Certified bond orders and spin correlations of dodecahexaene in the Hubbard model

The molecule is C₁₂H₁₄, with the SMILES C=CC=CC=CC=CC=CC=C. Its 12 carbons, numbered in that order, have one π orbital each, and the 11 bonds are 1–2–…–12. The Hamiltonian is H = −t Σ hᵢⱼ + U Σ nᵢ↑nᵢ↓, where hᵢⱼ = Σσ (c†ᵢσ cⱼσ + h.c.) hops along a bond. Here t = 1 and U = 6, so energies are in units of t.

Consider the lowest state of this finite lattice model with 12 π electrons and total spin S = Sᶻ = 0, or the equal mixture if there are several. We bound its expectation values of 11 local operators X, such as h₁₂, n₁↑n₁↓ and S₁·S₂. A bond's order is ⟨hᵢⱼ⟩/2.

Bounds are rounded outwards (lower ones down, upper ones up, after a tiny safety margin that can shift even round values). Ratios and percentages come from the printed numbers.

The Hückel levels are ±1.942, ±1.771, ±1.497, ±1.136, ±0.709 and ±0.241, so 12 free electrons close a shell below a gap of 0.482. Atom by atom, the frontier orbitals are (0.39, 0.09, −0.37, −0.18, 0.32, 0.26, −0.26, −0.32, 0.18, 0.37, −0.09, −0.39) at −0.241 and (0.39, −0.09, −0.37, 0.18, 0.32, −0.26, −0.26, 0.32, 0.18, −0.37, −0.09, 0.39) at 0.241. A Lanczos vector of spin 0 over 853,776 determinants shows that the lowest singlet has ⟨H⟩ ≤ −4.7807, against −3.5737 for the best determinant found, a correlation energy of 1.2070. So that singlet's ⟨X⟩ lies between the least and greatest values over all moments that obey its ceiling on ⟨H⟩, make ⟨A†B⟩ a positive semidefinite matrix, and have ⟨A†Z⟩ = 0 for Z = Σnᵢ − 12 and the total Sᶻ and S⁺. They are also invariant under spin rotations, particle–hole conjugation and the symmetry (1↔12, 2↔11, 3↔10, 4↔9, 5↔8, 6↔7). A and B run over 1, cᵢσ, nᵢ, nᵢ↑nᵢ↓, cᵢ↑cᵢ↓ and the spins Sᵢ and the families below, together with adjoints, spin-rotated images and i ↔ j.

level | added | moments | ⟨H⟩ ≥ | room under the ceiling | room/correlation energy | seconds for all X
1 | nᵢ↓cᵢ↑ on the 12 atoms | 222 | −5.9079 | 1.1272 | 93% | 1.5
2 | Sᶻᵢcⱼ↑ + S⁻ᵢcⱼ↓ on the 11 bonds; Sᶻᵢcₖ↑ + S⁻ᵢcₖ↓ on the 10 pairs i, k two bonds apart | 628 | −5.0589 | 0.2782 | 23% | 6.2
3 | S⁺ᵢcⱼ↓ on the 11 bonds; nᵢcⱼ↑ on the 11 bonds; three-site density matrices, ρ ⪰ 0 on the 10 connected triples; c†ᵢσ cⱼσ′ and cᵢσ cⱼσ′ on the 11 bonds | 1300 | −5.0037 | 0.2230 | 18% | 44
4 | stationarity conditions, ⟨[H, A†B]⟩ = 0, true of any eigenstate, for A and B of the form cᵢ↑ or nᵢ↓cᵢ↑ | 1340 | −4.9709 | 0.1902 | 16% | 48

Each end of each interval on ⟨X⟩ has its own verified certificate.

X | free electrons | level 1 | level 2 | level 3 | level 4 | symmetry-averaged trial state
h₁₂ | 1.710 | [−0.04, 1.74] | [0.41, 1.42] | [0.466, 1.372] | [0.633, 1.104] | 1.006
h₂₃ | 1.006 | [−0.11, 1.63] | [0.21, 1.22] | [0.248, 1.148] | [0.345, 0.959] | 0.595
h₃₄ | 1.482 | [−0.09, 1.65] | [0.40, 1.35] | [0.444, 1.301] | [0.574, 1.074] | 0.917
h₄₅ | 1.103 | [−0.10, 1.65] | [0.29, 1.25] | [0.319, 1.179] | [0.415, 0.987] | 0.639
h₅₆ | 1.435 | [−0.10, 1.67] | [0.35, 1.34] | [0.403, 1.289] | [0.510, 1.078] | 0.895
h₁₂ − h₂₃ | 0.704 | [−1.30, 1.50] | [−0.64, 1.04] | [−0.535, 0.977] | [−0.311, 0.756] | 0.411
n₁↑n₁↓ | 0.250 | [−0.001, 0.154] | [0.008, 0.087] | [0.0101, 0.0808] | [0.0249, 0.0494] | 0.0398
n₂↑n₂↓ | 0.250 | [0.005, 0.187] | [0.023, 0.111] | [0.0267, 0.1059] | [0.0518, 0.0743] | 0.0589
S₁·S₂ | −0.274 | [−0.75, 0.75] | [−0.70, −0.18] | [−0.688, −0.242] | [−0.665, −0.275] | −0.583
S₁·S₃ | 0.000 | [−0.74, 0.74] | [−0.25, 0.23] | [−0.029, 0.223] | [0.013, 0.211] | 0.157
S₂·S₃ | −0.095 | [−0.74, 0.74] | [−0.58, 0.04] | [−0.554, 0.009] | [−0.531, −0.031] | −0.233

Level 1 proves that the interaction lowers ⟨n₁↑n₁↓⟩ and that the interaction lowers ⟨n₂↑n₂↓⟩. Level 4 proves that the interaction lowers ⟨S₁·S₂⟩ and that the spins on atoms 1 and 3 are ferromagnetically correlated. No level proves that bond 1–2 has a higher order than 2–3, as in the trial state. Subtracting level 4's intervals of h₁₂ and h₂₃ would give [−0.326, 0.759], about the same as bounding the difference itself. Stationarity narrows the intervals by 11% for S₂·S₃ up to 72% for n₂↑n₂↓.

A worse trial state raises the ceiling. At level 3 the interval for h₂₃ then grows like this:

ceiling raised by | room | interval | width/√room
0 | 0.2230 | [0.248, 1.148] | 1.9
0.2 | 0.4230 | [0.095, 1.305] | 1.9
0.7 | 0.9230 | [−0.143, 1.557] | 1.8
3 | 3.2230 | [−0.803, 1.961] | 1.5

From the first row to the third, the width goes as the room to the power 0.45, near the ½ expected if the least energy at fixed ⟨X⟩ is quadratic in ⟨X⟩.